The head of the 2 ← 0 band of ¹³C¹⁴N⁻

For the ¹Σ⁺ state of ¹³C¹⁴N⁻, let ρ = r/(1.183 Å) > 0 be the scaled bond length and z = 1 − 1/ρ. At rotational quantum number J, in cm⁻¹,

H_J = 1.787(−d²/dρ² + J(J + 1)/ρ²) + V, V = 575000z² − 360000z³ − 720000z⁴ − 70000z⁵ + 7500000z⁶.

The constant B = 1.787 belongs to the reduced mass 6.7424 u. V was fitted to CCSD(T)/def2-TZVPPD energies from 1.00 to 1.45 Å (rms error 8 cm⁻¹ about its unrounded minimum) and made to keep a single well outside that range; the rounded numbers define H_J.

Its eigenvalues are E(v, J), v = 0, 1, …. The R branch has lines R(J) = E(2, J + 1) − E(0, J). Find a J at which they stop rising and turn back, and prove it. All claims are about this model, not about experiment.

Bounds, including derived ones, are rounded outwards (lower ones down, upper ones up). Widths come from the rounded bounds, not all of which are printed.

An uncertified grid solution has rotational constants B₀ = 1.77929 and B₂ = 1.74830. With m = J + 1 the lines are then near 3976.00 + 3.52759m − 0.03099m², highest at J ≈ 55.9. The centrifugal term −4Dm³, with D = 1.787²/575000 = 5.55×10⁻⁶, moves this to 52.8, and the grid's own lines peak at J = 52. A proof needs opposite signs for

R(52) − R(51) = E(2, 53) − E(2, 52) − E(0, 52) + E(0, 51),
R(53) − R(52) = E(2, 54) − E(2, 53) − E(0, 53) + E(0, 52).

Upper bounds alone decide neither. Sharp lower bounds up to v = 2 need a rough one on v = 3. Sturm's theorem gives V ≥ 460000z² on z < 1. This Kratzer potential has the exact levels 460000·(1 − g/n²), with g = 460000/1.787 = 257414.661 and n = v + ½ + √(g + (J + ½)²). Hence E(3, 51) ≥ 10877 (n = 513.467559), E(3, 52) ≥ 11055 (n = 513.569516), E(3, 53) ≥ 11237 (n = 513.673413) and E(3, 54) ≥ 11421 (n = 513.779248).

At J = 53, the 3 functions ρ^(559.4 + k) exp(−550ρ), k = 0, 1, 2, have Ritz values θ = 6057.13, 8013.95, 9945.00, rounded up. The residuals (H − θᵢ)φᵢ of the Ritz vectors have the Gram matrix

G ≈ [609.1, −128.3, 67.12; −128.3, 2439, −487.2; 67.12, −487.2, 5793].

The distances to 11237 are d = 5180, 3223, 1292. Lehmann's lower bounds are the eigenvalues of the matrix form of Temple's formula,

θᵢδᵢⱼ − Gᵢⱼ/√(dᵢdⱼ) ≈ [6057.01, 0.03, −0.03; 0.03, 8013.19, 0.24; −0.03, 0.24, 9940.51],

namely E(0, 53) ≥ 6057.01, E(1, 53) ≥ 8013.18 and E(2, 53) ≥ 9940.51.

The table's first two rows take their upper bounds from ρ^559.4 to ρ^561.4, times exp(−550ρ), and each later row adds one power at either end. Widths of enclosures are relative to 2B = 3.574, the spacing of lines near the band's origin. Bounds that are not printed are kept to 6 decimals. Lehmann's times leave out optimizing the Kratzer potential and the exponents.

lower bounds | width of E(0, 53) | width of E(2, 53) | R(52) − R(51) | R(53) − R(52) | time
Kratzer | 3020% | 12900% | [−568, 569] | [−568, 569] | 300 ms
Lehmann, 3 functions | 3.4% | 126% | [−4.7, 4.8] | [−4.8, 4.9] | 20 ms
Lehmann, 5 functions | 0.0013% | 122% | [−4.3, 4.5] | [−4.4, 4.4] | 20 ms
Lehmann, 7 functions | 2.8×10⁻⁵% | 0.065% | [0.0631, 0.0680] | [−0.0073, −0.0026] | 30 ms
Lehmann, 9 functions | 2.8×10⁻⁵% | 0.010% | [0.06509, 0.06581] | [−0.00536, −0.00457] | 40 ms
Lehmann, 11 functions | 2.8×10⁻⁵% | 2.8×10⁻⁵% | [0.065463, 0.065467] | [−0.004952, −0.004947] | 40 ms

Both signs are first decided with 7 functions. The last row gives

J | E(0, J) | E(2, J + 1) | R(J)
51 | [5689.791691, 5689.791692] | [9761.987904, 9761.987905] | [4072.196212, 4072.196214]
52 | [5871.721204, 5871.721205] | [9943.982882, 9943.982883] | [4072.261677, 4072.261679]
53 | [6057.026509, 6057.026510] | [10129.283237, 10129.283239] | [4072.256727, 4072.256730]

So the R branch of ¹³C¹⁴N⁻ turns back at J = 52, about 96.3 cm⁻¹ above the band's origin. The rigid estimate 55.9 is 4 lines too late, and the corrected one, 52.8, is 1 line too late.

Gaps and ratios use the printed bounds unless stated. Intermediate decimals and uncertified values are each rounded from full precision, but the formula for the lines and both estimates of J use the printed constants.